Bazley's bounds for two electrons on a sphere around a magnetic monopole

Two electrons on a sphere that is pierced evenly by six flux quanta have H = ½(π₁² + π₂²) + V, with V = 10/r along the chord r, for unit radius. For a radius of 10 bohr the energy is E/100 hartree. The π are kinetic momenta, every Landau level is kept, and there is no Zeeman term. E is the second level with total angular momentum 0, whose states are spatially symmetric.

Bounds are rounded outwards (lower ones down, upper ones up). Gaps come from the printed numbers.

Write the state as f(r) times the free state in the lowest Landau level. On f, H = 3 + K + V, and means ⟨…⟩ have the weight r¹³ on [0, 2]. Here Krᵏ = ¼k(k + 14) rᵏ − k(k + 12) rᵏ⁻², so Kr² = −28 + 8r² and Kr⁴ = −64r² + 18r⁴. ⟨Krᵏ⟩ = 0 and ⟨r⟩ = 28/15 give ⟨r⁻¹⟩ = 7/13, ⟨r²⟩ = 7/2, ⟨r³⟩ = 112/17, ⟨r⁴⟩ = 112/9, ⟨r⁵⟩ = 448/19, ⟨r⁶⟩ = 224/5, ⟨r⁷⟩ = 256/3, ⟨r⁸⟩ = 1792/11 and ⟨r⁹⟩ = 7168/23.

K has eigenfunctions f₀ = 1, f₁ = 1 − (2/7)r² and f₂ = 1 − (9/14)r² + (45/448)r⁴, at 0, 8 and 18, and ⟨f₁²⟩ = ⟨1 − (4/7)r² + (4/49)r⁴⟩ = 1 − 2 + 64/63 = 1/63 and ⟨f₂²⟩ = ⟨1 − (9/7)r² + (963/1568)r⁴ − (405/3136)r⁶ + (2025/200704)r⁸⟩ = 1 − 9/2 + 107/14 − 81/14 + 2025/1232 = 1/1232. If P projects on the first n, Schwarz's inequality gives Bazley's V ≥ P(PV⁻¹P)⁻¹P. K plus this smaller operator is an n × n matrix with all other levels untouched, so its levels are lower bounds. V⁻¹ = r/10 needs
⟨f₀|r|f₀⟩ = ⟨r⟩ = 28/15
⟨f₀|r|f₁⟩ = ⟨r − (2/7)r³⟩ = 28/15 − 32/17 = −4/255
⟨f₁|r|f₁⟩ = ⟨r − (4/7)r³ + (4/49)r⁵⟩ = 28/15 − 64/17 + 256/133 = 908/33915
⟨f₀|r|f₂⟩ = ⟨r − (9/14)r³ + (45/448)r⁵⟩ = 28/15 − 72/17 + 45/19 = −1/4845
⟨f₁|r|f₂⟩ = ⟨r − (13/14)r³ + (891/3136)r⁵ − (45/1568)r⁷⟩ = 28/15 − 104/17 + 891/133 − 120/49 = −169/237405
⟨f₂|r|f₂⟩ = ⟨r − (9/7)r³ + (963/1568)r⁵ − (405/3136)r⁷ + (2025/200704)r⁹⟩ = 28/15 − 144/17 + 1926/133 − 540/49 + 2025/644 = 28027/21841260.
Normalized, V⁻¹ ≈ [[0.1867, −0.01245, −0.0007245], [−0.01245, 0.1687, −0.01983], [−0.0007245, −0.01983, 0.1581]], which is inverted before rounding.
For n = 2, inverting and adding K gives [[5.384, 0.397], [0.397, 13.958]], with second eigenvalue 9.671 + √(4.287² + 0.397²) ≈ 13.976 < 18, so E − 3 ≥ 13.976.
For n = 3, inverting and adding K gives [[5.3845, 0.4064, 0.0757], [0.4064, 14.0482, 0.7606], [0.0757, 0.7606, 24.4212]], with second eigenvalue 14.011 < 30, so E − 3 ≥ 14.011.

From above, ⟨1/r − (2/7)r⟩ = 7/13 − 8/15 = 1/195 and ⟨1/r − (4/7)r + (4/49)r³⟩ = 7/13 − 16/15 + 64/119 = 223/23205 give the Ritz matrix [[5.385, 0.407], [0.407, 14.054]], with second eigenvalue 9.7195 + √(4.3345² + 0.407²) ≈ 14.073. Here are the bounds on E − 3, with gaps relative to V's shift of this level, about 6.01.
n | lower | upper | gap
2 | 13.976 | 14.074 | 1.6%
3 | 14.0112 | 14.0134 | 0.037%
4 | 14.01255 | 14.01275 | 0.0033%
8 | 14.01270279 | 14.01270313 | 5.7×10⁻⁶%
16 | 14.01270309287 | 14.01270309312 | 4.2×10⁻⁹%
Even functions miss the cusp f′(0)/f(0) = 10/13. Inner projections and Rayleigh–Ritz on 6 powers of r, odd ones included (20 ms), give 14.01270309309 ≤ E − 3 ≤ 14.01270309310. Altogether 17.01270309309 ≤ E ≤ 17.01270309310.